When does the well e^(−r) + r e^(−2r) first bind in the s wave? Pointwise and averaged bounds

Take H = −∇² − g v(r) (ħ = 1, mass ½) in the continuum in three dimensions, with v(r) = e^(−r) + r e^(−2r). Bound states with ℓ = 0 appear at g = g₁, g₂, …. Write the radial function at zero energy as f/r, and bound g₁ by iterating from f₀ = 1. Compare the start 1 − e^(−2r), and the case of v multiplied by e^(−r).

Bounds are rounded outwards (lower ones down, upper ones up), and Temple's parameter ρ is rounded down. Errors and gaps come from the printed numbers.

Let h = Gf be the bounded solution of −h″ = v f with h(0) = 0. G has a positive kernel and eigenvalues 1/gⱼ, so g₁ lies between the extremes of f/Gf for any positive f (Collatz–Wielandt). Put fₙ₊₁ = Gfₙ.

v f₀ = e^(−r) + r e^(−2r)
f₁ = 5/4 − e^(−r) − (1/4 + r/4)e^(−2r)
f₀/f₁ has its minimum 1/(5/4) = 4/5 = 0.8 at r = ∞, and diverges at r = 0.
v f₁ = 5e^(−r)/4 − (1 − 5r/4)e^(−2r) − (1/4 + 5r/4)e^(−3r) − (r/4 + r²/4)e^(−4r)
f₂ = 16291/13824 − 5e^(−r)/4 − (1/16 + 5r/16)e^(−2r) + (13/108 + 5r/36)e^(−3r) + (7/512 + r/32 + r²/64)e^(−4r)
f₁/f₂ has its minimum (5/4)/(16291/13824) = 17280/16291 ≈ 1.0607 at r = ∞, and has its maximum, from the slopes, (5/4)/(941/1152) = 1440/941 ≈ 1.5303 at r = 0.
v f₂ = 16291e^(−r)/13824 − (5/4 − 16291r/13824)e^(−2r) − (1/16 + 25r/16)e^(−3r) + (13/108 + 11r/144 − 5r²/16)e^(−4r) + (7/512 + 131r/864 + 89r²/576)e^(−5r) + (7r/512 + r²/32 + r³/64)e^(−6r)
f₃ = 108371387/103680000 − 16291e^(−r)/13824 + (989/55296 − 16291r/55296)e^(−2r) + (53/432 + 25r/144)e^(−3r) − (143/55296 − 17r/1152 − 5r²/256)e^(−4r) − (38501/8640000 + 1189r/108000 + 89r²/14400)e^(−5r) − (53/165888 + 65r/55296 + r²/768 + r³/2304)e^(−6r)
f₂/f₃ has its minimum (16291/13824)/(108371387/103680000) ≈ 1.1274 at r = ∞, and has its maximum, from the slopes, (941/1152)/(596801/864000) = 705750/596801 ≈ 1.1826 at r = 0. Then f₄ is found in the same way, but not written out.

G is symmetric, so aᵢ₊ⱼ = ∫₀^∞ v fᵢ fⱼ dr depends only on i + j, and each aₖ/aₖ₊₁ is a Rayleigh quotient above g₁.
a₀ = 1 + 1/4 = 5/4 = 1.25
a₁ = 5/4 − 1/2 + 5/16 − 1/12 − 5/36 − 1/64 − 1/128 = 941/1152 ≈ 0.8168403, a₀/a₁ = 1440/941 ≈ 1.530287
a₂ = 596801/864000 ≈ 0.6907419, a₁/a₂ = 705750/596801 ≈ 1.182555
a₃ ≈ 0.5999119, a₂/a₃ ≈ 1.151406
a₄ ≈ 0.5232081, a₃/a₄ ≈ 1.146603

Temple's inequality needs a number ρ ≤ g₂. Here Tr G = ∫ r v dr = 5/4 = 1.25, so g₁ ≤ a₁/a₂ ≤ 1.183 gives g₂ ≥ 1/(5/4 − 1/1.183) ≥ 2.47. With ρ = 2.47, g₁ ≥ (ρaₖ₊₁ − aₖ)/(ρaₖ₊₂ − aₖ₊₁) if the numerator is positive, and k = 0 gives about 0.767595/0.889292. The row for fₙ gives the extremes of fₙ₋₁/fₙ, and then Temple's lower and Rayleigh's upper bound from the unrounded moments up to a₂ₙ, each pair with its relative gap.

iterate | least ratio | greatest | gap/g₁ | Temple | Rayleigh | gap/g₁
f₁ | 0.80 | none | open | 0.86 | 1.183 | 28%
f₂ | 1.060 | 1.54 | 42% | 1.1424 | 1.1467 | 0.38%
f₃ | 1.127 | 1.183 | 4.9% | 1.145488 | 1.145619 | 0.011%
f₄ | 1.1419 | 1.1515 | 0.84% | 1.1455820 | 1.1455864 | 0.00038%

A validated node count gives 1.14558524 < g₁ < 1.14558525, and g₂ ≈ 6.213. Measured from the middle of that interval, the last step divided the least ratio's error by 5.0 and Rayleigh's by 29. Knowing g₂ ≥ 6.21 would raise Temple's bound at f₂ to 1.145515, and cut its error from 0.28% to 0.0061%.

Starting instead from f₀ = 1 − e^(−2r):
v f₀ = e^(−r) + r e^(−2r) − e^(−3r) − r e^(−4r)
f₁ = 319/288 − e^(−r) − (1/4 + r/4)e^(−2r) + e^(−3r)/9 + (1/32 + r/16)e^(−4r)
f₀/f₁ has its minimum 1/(319/288) = 288/319 ≈ 0.90282 at r = ∞, and has its maximum, from the slopes, 2/(41/48) = 96/41 ≈ 2.3415 at r = 0.
v f₁ = 319e^(−r)/288 − (1 − 319r/288)e^(−2r) − (1/4 + 5r/4)e^(−3r) + (1/9 − r/4 − r²/4)e^(−4r) + (1/32 + 25r/144)e^(−5r) + (r/32 + r²/16)e^(−6r)
f₂ = 38863/38400 − 319e^(−r)/288 − (31/1152 + 319r/1152)e^(−2r) + (13/108 + 5r/36)e^(−3r) + (31/4608 + r/32 + r²/64)e^(−4r) − (29/7200 + r/144)e^(−5r) − (1/1728 + 7r/3456 + r²/576)e^(−6r)
f₁/f₂ has its minimum (319/288)/(38863/38400) = 11600/10599 ≈ 1.0944 at r = ∞, and has its maximum, from the slopes, (41/48)/(11773/17280) = 14760/11773 ≈ 1.2537 at r = 0.
a₀ = 1 + 1/4 − 2/3 − 1/8 + 1/5 + 1/36 = 247/360 ≈ 0.6861111
a₁ = 15576083/27095040 ≈ 0.5748684, a₀/a₁ = 18590208/15576083 ≈ 1.193510
a₂ ≈ 0.4982106, a₁/a₂ ≈ 1.153866
So a₁/a₂ gives g₁ ≤ 1.1539, an error of 0.73% instead of 3.3%, and f₁/f₂ lies between 1.094 and 1.26, a gap of 14% instead of 42%.

For v multiplied by e^(−r), from f₀ = 1:
v f₀ = e^(−2r) + r e^(−3r)
f₁ = 35/108 − e^(−2r)/4 − (2/27 + r/9)e^(−3r)
f₀/f₁ has its minimum 1/(35/108) = 108/35 ≈ 3.0857 at r = ∞, and diverges at r = 0.
v f₁ = 35e^(−2r)/108 + 35r e^(−3r)/108 − e^(−4r)/4 − (2/27 + 13r/36)e^(−5r) − (2r/27 + r²/9)e^(−6r)
f₂ = 463399/5832000 − 35e^(−2r)/432 − (35/1458 + 35r/972)e^(−3r) + e^(−4r)/64 + (59/6750 + 13r/900)e^(−5r) + (7/5832 + r/243 + r²/324)e^(−6r)
f₁/f₂ has its minimum (35/108)/(463399/5832000) = 1890000/463399 ≈ 4.0786 at r = ∞, and has its maximum, from the slopes, (11/18)/(10031/97200) = 59400/10031 ≈ 5.9216 at r = 0.
a₀ = 1/2 + 1/9 = 11/18 ≈ 0.6111111
a₁ = 35/216 + 35/972 − 1/16 − 2/135 − 13/900 − 1/486 − 1/972 = 10031/97200 ≈ 0.1031996, a₀/a₁ = 59400/10031 ≈ 5.921643
a₂ ≈ 0.022735461, a₁/a₂ ≈ 4.539147
a₃ ≈ 0.0051464426, a₂/a₃ ≈ 4.417704
a₄ ≈ 0.0011698368, a₃/a₄ ≈ 4.399283
Tr G = 35/108 ≈ 0.32407 and g₁ ≤ a₁/a₂ ≤ 4.54 allow ρ = 9.63. Temple's quotient at f₂ is about 0.0268248/0.00611909, so the moments give 4.383 ≤ g₁ ≤ 4.3993, while f₁/f₂ lies between 4.07 and 5.93. These gaps are 0.37% and 42% of the node count's g₁ ≈ 4.395.